Order of two Bloch levels at Γ in a rectangular lattice with plane group pg

A particle in the infinite continuum has H = −∇² + V, with

V = −1.5 C₁ + 1.5 C₂ + 1.5 C₃
C₁ = sin x sin y
C₂ = sin x cos y
C₃ = sin 2x cos y

The coordinates are the phases bᵢ·r of the cell's reciprocal basis, so ∇² = ∂x² + 2∂y², with energies in units of ħ²b₁²/2m. Reciprocal vectors G = (h, j) have integer entries, and |G|² = h² + 2j².

At Bloch vector k = (0, 0), sector A is even under (x, y) → (−x, y + π). Sector B is odd under (−x, y + π). Bound their lowest levels, E_A and E_B, and Δ = E_B − E_A.

Bounds are rounded outwards (lower ones down, upper ones up). Percentages, and bounds on Δ for this V, come from the printed numbers.

Term by term V ≥ −(1.5×1 + 1.5×1 + 1.5×1) = −4.5, and subdividing the cell proves V ≥ v = −2.92.

Sector A has symmetrized waves of kinetic energy 0, 1, 3, …, of which eleven are needed.

function | kinetic energy t | mean square
f₁ = 1 | 0 | 1
f₂ = sin x sin y | 3 | 1/4
f₃ = sin x cos y | 3 | 1/4
f₄ = cos 2x | 4 | 1/2
f₅ = sin 2x cos y | 6 | 1/4
f₆ = cos 2y | 8 | 1/2
f₇ = sin 2y | 8 | 1/2
f₈ = cos x sin 2y | 9 | 1/4
f₉ = cos 2x cos 2y | 12 | 1/4
f₁₀ = cos 2x sin 2y | 12 | 1/4
f₁₁ = cos 3x sin 2y | 17 | 1/4

C₁f₁ = f₂
C₂f₁ = f₃
C₃f₁ = f₅
Vf₁ = −1.5 f₂ + 1.5 f₃ + 1.5 f₅
C₁f₂ = (1/4) f₁ − (1/4) f₄ − (1/4) f₆ + (1/4) f₉
C₂f₂ = (1/4) f₇ − (1/4) f₁₀
C₃f₂ = (1/4) f₈ − (1/4) f₁₁
Vf₂ = −0.375 f₁ + 0.375 f₄ + 0.375 f₆ + 0.375 f₇ + 0.375 f₈ − 0.375 f₉ − 0.375 f₁₀ − 0.375 f₁₁

So f₁ has energy θ = 0, and squared couplings (after normalization) w₂ = 1.5²/4 = 0.5625, w₃ = 1.5²/4 = 0.5625 and w₅ = 1.5²/4 = 0.5625. Orthogonal to f₁ and f₂, H ≥ t + v ≥ 1 − 2.92 = −1.92. So E = −1.93 is a lower bound if the Schur complement of H − E on f₁ and f₂ is nonnegative. Each other function lowers that by at most the product of its couplings over t + v − E, which leaves [[a, b], [b, c]], with
a = 1.93 − 0.5625/2.01 − 0.5625/5.01 ≥ 1.537
c = 1.2325 − 0.0703125/3.01 − 0.140625/7.01 − (9/256)/8.01 − 0.0703125/11.01 − (9/256)/16.01 ≥ 1.176
b = −0.375
As a > 0 and ac ≥ b², E_A ≥ −1.93. From above, f₁ + u f₂ has energy (−0.75 u + 0.75 u²)/(1 + 0.25 u²), and u = 0.47 gives E_A ≤ −0.17.

Sector B starts at t = 1, 2, 2, …, of which eleven are needed.

function | t | mean square
g₁ = sin x | 1 | 1/2
g₂ = cos y | 2 | 1/2
g₃ = sin y | 2 | 1/2
g₄ = cos x cos y | 3 | 1/4
g₅ = sin 2x | 4 | 1/2
g₆ = cos 2x cos y | 6 | 1/4
g₇ = cos 2x sin y | 6 | 1/4
g₈ = sin x sin 2y | 9 | 1/4
g₉ = sin x cos 2y | 9 | 1/4
g₁₀ = cos 3x cos y | 11 | 1/4
g₁₁ = sin 2x cos 2y | 12 | 1/4

C₁g₁ = (1/2) g₃ − (1/2) g₇
C₂g₁ = (1/2) g₂ − (1/2) g₆
C₃g₁ = (1/2) g₄ − (1/2) g₁₀
Vg₁ = 0.75 g₂ − 0.75 g₃ + 0.75 g₄ − 0.75 g₆ + 0.75 g₇ − 0.75 g₁₀
C₁g₂ = (1/2) g₈
C₂g₂ = (1/2) g₁ + (1/2) g₉
C₃g₂ = (1/2) g₅ + (1/2) g₁₁
Vg₂ = 0.75 g₁ + 0.75 g₅ − 0.75 g₈ + 0.75 g₉ + 0.75 g₁₁

Here θ = 1, and w₂ = 0.75² = 0.5625, w₃ = 0.75² = 0.5625, w₄ = 0.75²/2 = 0.28125, w₆ = 0.75²/2 = 0.28125, w₇ = 0.75²/2 = 0.28125 and w₁₀ = 0.75²/2 = 0.28125. Keeping g₁ and g₂, with E = −1.26 below 2 − 2.92:
a = 2.26 − 0.5625/0.34 − 0.28125/1.34 − 0.5625/4.34 − 0.28125/9.34 ≥ 0.235
c = 3.26 − 0.5625/2.34 − 0.5625/7.34 − 0.28125/10.34 ≥ 2.915
b = 0.75
As a > 0 and ac ≥ b², E_B ≥ −1.26. From above, g₁ + u g₂ has energy (1 + 1.5 u + 2 u²)/(1 + u²), and u = −0.54 gives E_B ≤ 0.60.

So far −1.09 ≤ Δ ≤ 2.53, which leaves the order open. Now let P project on a sector's n functions of least kinetic energy, listed above or not. Ritz's upper bound ignores the rest. Schur's lower bound keeps the couplings to them, but lowers V to −2.92 among them. Aronszajn's lowers W = V + 2.92 ≥ 0 to WP(PWP)⁻¹PW, and also bounds the second level, which Temple's inequality needs.

sector | n | Ritz (upper) | Schur | Aronszajn | Temple | (upper − best lower)/splitting | time
A | 1 | 0.00 | −1.93 | −1.93 | no bound | 345% | 3 ms
A | 4 | −0.34 | −0.57 | −0.54 | −1.07 | 36% | 3 ms
A | 9 | −0.458 | −0.477 | −0.475 | −0.577 | 3.0% | 4 ms
A | 21 | −0.47151 | −0.47178 | −0.47177 | −0.47574 | 0.046% | 4 ms
A | 47 | −0.47174556 | −0.47174630 | −0.47174630 | −0.47176965 | 0.00013% | 7 ms
B | 1 | 1.00 | −1.46 | −1.09 | no bound | 373% | 3 ms
B | 3 | 0.33 | −0.38 | −0.27 | no bound | 107% | 3 ms
B | 8 | 0.150 | 0.067 | 0.074 | −0.238 | 14% | 3 ms
B | 18 | 0.08885 | 0.08794 | 0.08798 | 0.07912 | 0.16% | 4 ms
B | 42 | 0.08806473 | 0.08806382 | 0.08806384 | 0.08804364 | 0.00016% | 7 ms

Hence 0.55980940 ≤ Δ ≤ 0.55981103, and A is lower. Among all the levels at this k (uncertified), E_A is band 1 and E_B is band 2.

First-order perturbation theory gives Δ = 1. Second order gives 0 − 1.125/3 − 0.5625/6 ≈ −0.46875 for A, which is provably too high, by about 0.54% of |Δ|. For B it gives 1 − 1.125/1 − 0.28125/2 − 0.5625/5 − 0.28125/10 ≈ −0.40625, which is provably too low, by about 88% of |Δ|.

With λV in place of V, the two unrounded second-order sums predict Δ ≈ 1 − 0.9375 λ².

λ | predicted | certified Δ
−1 | 0.0625 | [0.559, 0.560]
0.25 | 0.941 | [0.946, 0.947]
0.5 | 0.766 | [0.823, 0.824]
1 | 0.0625 | [0.559, 0.560]
2 | −2.75 | [0.247, 0.248]
4 | −14.0 | [0.0641, 0.0642]